12 repelling beads joined by 14 springs

Classical beads a to l move in a plane. Each of the springs ab, bc, bh, bl, cd, de, df, dl, fg, fj, fk, gh, hi, hj has the energy r²/2, and each of the 66 pairs of beads adds 1/r, r being their distance. Springs can cross. Enclose the lowest energy E₀.

Bounds are rounded outwards (lower ones down, upper ones up), the best c down, and energies in other dimensions up. Unless stated otherwise, gaps come from the printed bounds.

For any w > 0, 1/r ≥ m(w) − wr²/2 with m = (3/2)w^(1/3), and equality at w = 1/r³. Giving each pair a weight w leaves Σ m(w) plus a quadratic form in the positions, with the matrix Ω = L − L(w), where L is the springs' graph Laplacian and L(w) that of the weights. So Ω ⪰ 0 proves E₀ ≥ Σ m(w).

Equal weights. The degrees are 1, 4, 2, 4, 1, 4, 2, 4, 1, 2, 1, 2, and det(λ − L) = λ(λ − 2)²(λ² − 4λ + 2)(λ² − 6λ + 4)(λ² − 6λ + 6)(λ³ − 8λ² + 12λ − 4). Its lowest nonzero root, 0.47457, must cover the eigenvalue 12w of L(w), so w = 0.03954 (rounded down) and E₀ ≥ 33.72.

Paths. There are 14, 24, 20, 6, 2 pairs at graph distances D = 1, 2, 3, 4, 5. Try w = c/D³. By Cauchy–Schwarz a pair's r² is at most D times the sum of r² along a shortest path, so it loads each spring there by c/D², shared equally among such paths. The loads, divided by c, are
bh df: 1 + 6/4 + 8/9 + 2/16 + 1/25 = 3.5539
ab de fk hi: 1 + 3/4 + 4/9 + 2/16 + 1/25 = 2.3594
bc bl cd dl fg fj gh hj: 1 + 3/4 + (7/2)/9 + (3/2)/16 + (1/2)/25 = 2.2526
Loads up to 1 keep Ω ⪰ 0, so c ≈ 0.2814. The unrounded c gives m ≈ 0.9829, 0.4915, 0.3276, 0.2457, 0.1966 and E₀ ≥ 33.97. Testing Ω directly allows c = 0.4211, for 38.86.

Free weights. E is convex in the Gram matrix of the beads, so its minimum in 11 dimensions is easy to find, and its unrounded distances give the best w, here rounded down.
pairs | D | r | w | m | r in 2D
ab de fk hi | 1 | 1.365 | 0.393 | 1.0987 | 1.35
bc bl cd dl fg fj gh hj | 1 | 1.341 | 0.414 | 1.1180 | 1.14–1.51
bh df | 1 | 1.789 | 0.174 | 0.8374 | 1.87
ac al ce el gi gk ij jk | 2 | 2.323 | 0.0797 | 0.6455 | 2.31–2.42
ah bi dk ef | 2 | 2.768 | 0.0471 | 0.5417 | 2.82
bd fh | 2 | 2.100 | 0.107 | 0.7121 | 2.28
bg bj cf ch dg dj fl hl | 2 | 2.588 | 0.0576 | 0.5793 | 2.14–3.09
cl gj | 2 | 1.371 | 0.388 | 1.0940 | 1.06
ad be fi hk | 3 | 3.336 | 0.0269 | 0.4494 | 3.51
ag aj ci ck eg ej il kl | 3 | 3.778 | 0.0185 | 0.3967 | 3.40–4.24
ai ek | 3 | 3.241 | 0.0293 | 0.4624 | 3.28
bf dh | 3 | 2.759 | 0.0476 | 0.5436 | 2.95
cg cj gl jl | 3 | 2.905 | 0.0407 | 0.5160 | 1.74–3.87
ae ik | 4 | 4.411 | 0.0116 | 0.3396 | 4.59
af bk di eh | 4 | 4.114 | 0.0143 | 0.3641 | 4.29
ak ei | 5 | 5.474 | 0.00609 | 0.2739 | 5.64
Ω has the diagonal 0.275, 2.247, 0.391, 2.247, 0.275, 2.247, 0.391, 2.247, 0.275, 0.391, 0.275, 0.391, and exact elimination finds only the positive pivots 0.275, 0.909, 0.183, 0.741, 0.07, 0.620, 0.128, 0.113, 0.003, 0.004, 0.001. So E₀ ≥ 42.32. Weights of 14 digits (0.01 s) give 42.35, and with the best of 150 descents in 2D,
42.35 ≤ E₀ ≤ 43.07.

Relative to the upper bound, the gap is 22% with equal weights, 21% with paths, 9.8% with the best c and 1.7% with free weights. The relaxed optimum spans 4 dimensions (numerically), with Σx² = 23.9, 21.2, 0.939, 0.939 along its principal axes. The trial has Σx² = 26.3, 23.2. Of the gap, from unrounded values, 1.4% is the quadratic form Ω, and the tangents lose 98.6%, led by the rows of bc (24.7%), cg (23.3%) and bg (21.8%). The best energies found in 1D (56.58) and in 3D (42.36) obey the same bound.